Magnetization steps of spins 3/2 on a 2×6 grid

All 12 sites have spin s = 3/2. H = Σ J Sᵢ·Sⱼ over 16 bonds:
J = 2 on 2–8, 3–4, 3–9, 4–10, 5–11, 9–10
J = 1 on 1–2, 1–7, 2–3, 4–5, 5–6, 6–12, 7–8, 8–9, 10–11, 11–12
Bound the lowest energy E(S) of each total spin. With M the total Sᶻ, which M are provably the ground state's in H − hM?

Bounds on E(S) are rounded outwards (lower ones down, upper ones up), and the largest ε is rounded up. Gaps, steps and percentages come from the printed numbers.

The polarized state has E(18) = 10×2.25 + 6×4.5 = 49.5. A magnon Σ uᵢS⁻ᵢ lowers this by ε if εuᵢ = Σⱼ J sⱼ(uᵢ − uⱼ). Here Σⱼ J sⱼ is 3 on {1,6,7,12}, 6 on {2,5,8,11} and 7.5 on {3,4,9,10}, which leads to ε(ε − 3/2)(ε − 9/2)(ε − 9)(ε² − 18ε + 225/4)(ε³ − 12ε² + (135/4)ε − 27/2)(ε³ − 21ε² + (549/4)ε − 1107/4) = 0. The largest ε is the top root of ε² − 18ε + 225/4, just under 13.975. With each spin split into 2s spins 1/2, magnons are bosons whose hard cores and SᶻSᶻ repulsion (J > 0) only raise the energy, so E(18 − k) ≥ 49.5 − 13.975k, and ε is the saturation field.

For S = 16, split H − 12M into solvable pieces, whose minima add up to a lower bound. S(A) sums the spins on the sites A, and a ⊗ b → c gives the sizes of two spins and of their sum. M′ is a piece's own M:
  S₂·S₃ − 3M′ is least at 3/2 ⊗ 3/2 → 2: −0.75 − 3×2 = −6.75; likewise S₄·S₅, S₈·S₉ and S₁₀·S₁₁
  S₂·S₈ − 3M′ is least at 3/2 ⊗ 3/2 → 2: −0.75 − 3×2 = −6.75; likewise S₅·S₁₁
  S(1,8)·S(2,7) − 6M′ is least at 3 ⊗ 3 → 5: 3 − 6×5 = −27; likewise S(5,12)·S(6,11)
  2 S(3,10)·S(4,9) − 9M′ is least at 3 ⊗ 3 → 4: 2×(−2) − 9×4 = −40
Bonds in several pieces get their full J: 2×1 = 2 on 2–8 (and bonds equivalent by symmetry). The pieces' fields total 6 on 1, 6, 7, 12; 6 + 2×3 = 12 on 2, 5, 8, 11; 9 + 3 = 12 on 3, 4, 9, 10. The field missing on single spins costs at most 4×6×(3/2) = 36. The sum is −4×6.75 − 2×6.75 − 2×27 − 40 − 36 = −170.5, so at M = S, E(S) ≥ −170.5 + 12S.

A moment bound minimizes ⟨H⟩ requiring only ⟨O†O⟩ ≥ 0 for spin polynomials O of a given degree (at degree 3, scalars and vectors on connected sites), and that S² acts as S(S+1) in the moments used. From degree 2 it also uses two facts about a sector's lowest state: ⟨[H, Sᵢ·Sⱼ×Sₖ]⟩ = 0, and ⟨[O, [H, O]]⟩ ≥ 0 for O = Σ c Sᵢ·Sⱼ. At S = 16 the sizes are 21 (<0.1 s), 612 (1 s) and 2053 (8 s) moments. Certified bounds on E(S), with the pieces retuned for each S:
S | multiplets | magnons ≥ | pieces ≥ | degree 1 ≥ | degree 2 ≥ | degree 3 ≥ | trial ≤
17 | 11 | 35.525 | 34.500 | 2.032 | 35.436 | 35.525 | 35.526
16 | 66 | 21.550 | 21.500 | −8.365 | 22.963 | 23.204 | 23.218
15 | 286 | 7.575 | 9.500 | −17.900 | 11.787 | 12.201 | 12.247
14 | 989 | −6.400 | −1.500 | −26.619 | 1.691 | 2.208 | 2.286
13 | 2871 | −20.375 | −11.500 | −34.566 | −7.435 | −6.874 | −6.780
12 | 7216 | −34.350 | −20.500 | −41.787 | −15.653 | −15.083 | −14.966
11 | 16,016 | −48.325 | −28.500 | −48.324 | −23.009 | −22.452 | −22.313
10 | 31,812 | −62.300 | −36.500 | −54.215 | −29.549 | −29.020 | −28.859
9 | 57,068 | −76.275 | −41.500 | −59.493 | −35.330 | −34.834 | −34.649
8 | 93,016 | −90.250 | −46.500 | −64.186 | −40.412 | −39.950 | −39.745
7 | 138,216 | −104.225 | −51.500 | −68.316 | −44.853 | −44.424 | −44.205
6 | 187,396 | −118.200 | −54.682 | −71.899 | −48.696 | −48.303 | −48.077
5 | 231,308 | −132.175 | −57.500 | −74.950 | −51.971 | −51.617 | −51.395
4 | 258,192 | −146.150 | −59.500 | −77.478 | −54.696 | −54.382 | −54.170
3 | 256,816 | −160.125 | −61.500 | −79.493 | −56.880 | −56.605 | −56.416
2 | 220,286 | −174.100 | −62.500 | −80.999 | −58.521 | −58.285 | −58.132
1 | 149,226 | −188.075 | −63.500 | −82.000 | −59.608 | −59.410 | −59.307
0 | 52,844 | −202.050 | −64.500 | −82.501 | −60.123 | −59.957 | −59.927

Relative to the spectrum's width, about 49.5 + 59.927 = 109.427, the worst gaps to the trial energies are 130% for magnons (at S = 0), 7.0% for pieces (at S = 10), 31% for degree 1 (at S = 17), 0.64% for degree 2 (at S = 11) and 0.21% for degree 3 (at S = 6).

M = S is lowest wherever its trial energy − hS is below the lower bound − hS′ of every other spin S′. That proves these steps below saturation:
  M = 0 between h = 0 and −59.41 + 59.927 = 0.517
  M = 1 between h = −59.307 + 59.957 = 0.65 and −58.285 + 59.307 = 1.022
  M = 2 between h = −58.132 + 59.41 = 1.278 and −56.605 + 58.132 = 1.527
  M = 3 between h = −56.416 + 58.285 = 1.869 and −54.382 + 56.416 = 2.034
  M = 4 between h = −54.17 + 56.605 = 2.435 and −51.617 + 54.17 = 2.553
  M = 5 between h = −51.395 + 54.382 = 2.987 and −48.303 + 51.395 = 3.092
  M = 6 between h = −48.077 + 51.617 = 3.54 and −44.424 + 48.077 = 3.653
  M = 7 between h = −44.205 + 48.303 = 4.098 and −39.95 + 44.205 = 4.255
  M = 8 between h = −39.745 + 44.424 = 4.679 and −34.834 + 39.745 = 4.911
  M = 9 between h = −34.649 + 39.95 = 5.301 and −29.02 + 34.649 = 5.629
  M = 10 between h = −28.859 + 34.834 = 5.975 and −22.452 + 28.859 = 6.407
  M = 11 between h = −22.313 + 29.02 = 6.707 and −15.083 + 22.313 = 7.23
  M = 12 between h = −14.966 + 22.452 = 7.486 and −6.874 + 14.966 = 8.092
  M = 13 between h = −6.78 + 15.083 = 8.303 and 2.208 + 6.78 = 8.988
  M = 14 between h = 2.286 + 6.874 = 9.16 and 12.201 − 2.286 = 9.915
  M = 15 between h = 12.247 − 2.208 = 10.039 and 23.204 − 12.247 = 10.957
  M = 16 between h = 23.218 − 12.201 = 11.017 and 35.525 − 23.218 = 12.307
  M = 17 between h = 35.526 − 23.204 = 12.322 and 49.5 − 35.526 = 13.974
The widest of these, at 17/18 of the full M, spans 12% of the saturation field. The graph is bipartite, so Lieb–Mattis gives S = 0 at h = 0 without any numerics.